When does the well e^(−r) − r²e^(−3r) first bind in the s wave? Pointwise and averaged bounds

Take H = −∇² − g v(r) (ħ = 1, mass ½) in the continuum in three dimensions, with v(r) = e^(−r) − r²e^(−3r). Bound states with ℓ = 0 appear at g = g₁, g₂, …. Write the radial function at zero energy as f/r, and bound g₁ by iterating from f₀ = 1 − e^(−2r). Compare the start 1 − e^(−3r), and the case of v multiplied by e^(−r).

Bounds are rounded outwards (lower ones down, upper ones up), and Temple's parameter ρ is rounded down. Errors and gaps come from the printed numbers.

Let h = Gf be the bounded solution of −h″ = v f with h(0) = 0. G has a positive kernel and eigenvalues 1/gⱼ, so g₁ lies between the extremes of f/Gf for any positive f (Collatz–Wielandt). Put fₙ₊₁ = Gfₙ.

v f₀ = e^(−r) − (1 + r²)e^(−3r) + r²e^(−5r)
f₁ = 13912/16875 − e^(−r) + (5/27 + 4r/27 + r²/9)e^(−3r) − (6/625 + 4r/125 + r²/25)e^(−5r)
f₀/f₁ has its minimum 1/(13912/16875) = 16875/13912 ≈ 1.2130 at r = ∞, and has its maximum, from the slopes, 2/(2054/3375) = 3375/1027 ≈ 3.2863 at r = 0. Then f₂, f₃ and f₄ are found in the same way, but not written out.

G is symmetric, so aᵢ₊ⱼ = ∫₀^∞ v fᵢ fⱼ dr depends only on i + j, and each aₖ/aₖ₊₁ is a Rayleigh quotient above g₁.
a₀ = 1 − 2/3 − 2/27 + 1/5 + 4/125 − 2/343 = 561944/1157625 ≈ 0.4854284
a₁ ≈ 0.29408399, a₀/a₁ ≈ 1.650645
a₂ ≈ 0.18581435, a₁/a₂ ≈ 1.582676
a₃ ≈ 0.11832439, a₂/a₃ ≈ 1.570381
a₄ ≈ 0.075458209, a₃/a₄ ≈ 1.568078

Temple's inequality needs a number ρ ≤ g₂. Here Tr G = ∫ r v dr = 25/27 ≈ 0.92593, so g₁ ≤ a₁/a₂ ≤ 1.583 gives g₂ ≥ 1/(25/27 − 1/1.583) ≥ 3.39. With ρ = 3.39, g₁ ≥ (ρaₖ₊₁ − aₖ)/(ρaₖ₊₂ − aₖ₊₁) if the numerator is positive, and k = 0 gives about 0.511516/0.335827. The row for fₙ gives the extremes of fₙ₋₁/fₙ, and then Temple's lower and Rayleigh's upper bound from the unrounded moments up to a₂ₙ, each pair with its relative gap.

iterate | least ratio | greatest | gap/g₁ | Temple | Rayleigh | gap/g₁
f₁ | 1.21 | 3.29 | 133% | 1.523 | 1.583 | 3.8%
f₂ | 1.489 | 1.75 | 17% | 1.5660 | 1.56808 | 0.13%
f₃ | 1.551 | 1.598 | 3.0% | 1.567485 | 1.567558 | 0.0047%
f₄ | 1.5643 | 1.5730 | 0.56% | 1.5675360 | 1.56753867 | 0.00017%

A validated node count gives 1.567537933 < g₁ < 1.567537934, and g₂ ≈ 8.173. Measured from the middle of that interval, the last step divided the least ratio's error by 5.1 and Rayleigh's by 27. Knowing g₂ ≥ 8.17 would raise Temple's bound at f₂ to 1.5675316, and cut its error from 0.098% to 0.00040%.

Starting instead from f₀ = 1 − e^(−3r):
v f₀ = e^(−r) − r²e^(−3r) − e^(−4r) + r²e^(−6r)
f₁ = 125/144 − e^(−r) + (2/27 + 4r/27 + r²/9)e^(−3r) + e^(−4r)/16 − (1/216 + r/54 + r²/36)e^(−6r)
f₀/f₁ has its minimum 1/(125/144) = 144/125 = 1.152 at r = ∞, and has its maximum, from the slopes, 3/(37/54) = 162/37 ≈ 4.3784 at r = 0. Then f₂ is found in the same way, but not written out.
a₀ = 1 − 2/27 − 1/2 + 1/54 + 1/7 − 2/729 = 2983/5103 ≈ 0.5845581
a₁ ≈ 0.33984180, a₀/a₁ ≈ 1.720089
a₂ ≈ 0.21318797, a₁/a₂ ≈ 1.594095
So a₁/a₂ gives g₁ ≤ 1.595, an error of 1.8% instead of 0.99%, and f₁/f₂ lies between 1.471 and 1.83, a gap of 23% instead of 17%.

For v multiplied by e^(−r), from f₀ = 1 − e^(−2r):
v f₀ = e^(−2r) − (1 + r²)e^(−4r) + r²e^(−6r)
f₁ = 583/3456 − e^(−2r)/4 + (11/128 + r/16 + r²/16)e^(−4r) − (1/216 + r/54 + r²/36)e^(−6r)
f₀/f₁ has its minimum 1/(583/3456) = 3456/583 ≈ 5.9280 at r = ∞, and has its maximum, from the slopes, 2/(197/864) = 1728/197 ≈ 8.7716 at r = 0. Then f₂ is found in the same way, but not written out.
a₀ = 1/2 − 1/2 − 1/32 + 1/6 + 1/54 − 1/256 = 1037/6912 ≈ 0.1500289
a₁ ≈ 0.023135262, a₀/a₁ ≈ 6.484860
a₂ ≈ 0.0035841928, a₁/a₂ ≈ 6.454804
a₃ ≈ 0.00055575732, a₂/a₃ ≈ 6.449205
a₄ ≈ 0.000086188972, a₃/a₄ ≈ 6.448126
Tr G = 29/128 ≈ 0.22656 and g₁ ≤ a₁/a₂ ≤ 6.455 allow ρ = 13.9. Temple's quotient at f₂ is about 0.004140834/0.0006422694, so the moments give 6.44719 ≤ g₁ ≤ 6.44813, while f₁/f₂ lies between 6.33 and 6.69. These gaps are 0.015% and 5.6% of the node count's g₁ ≈ 6.448.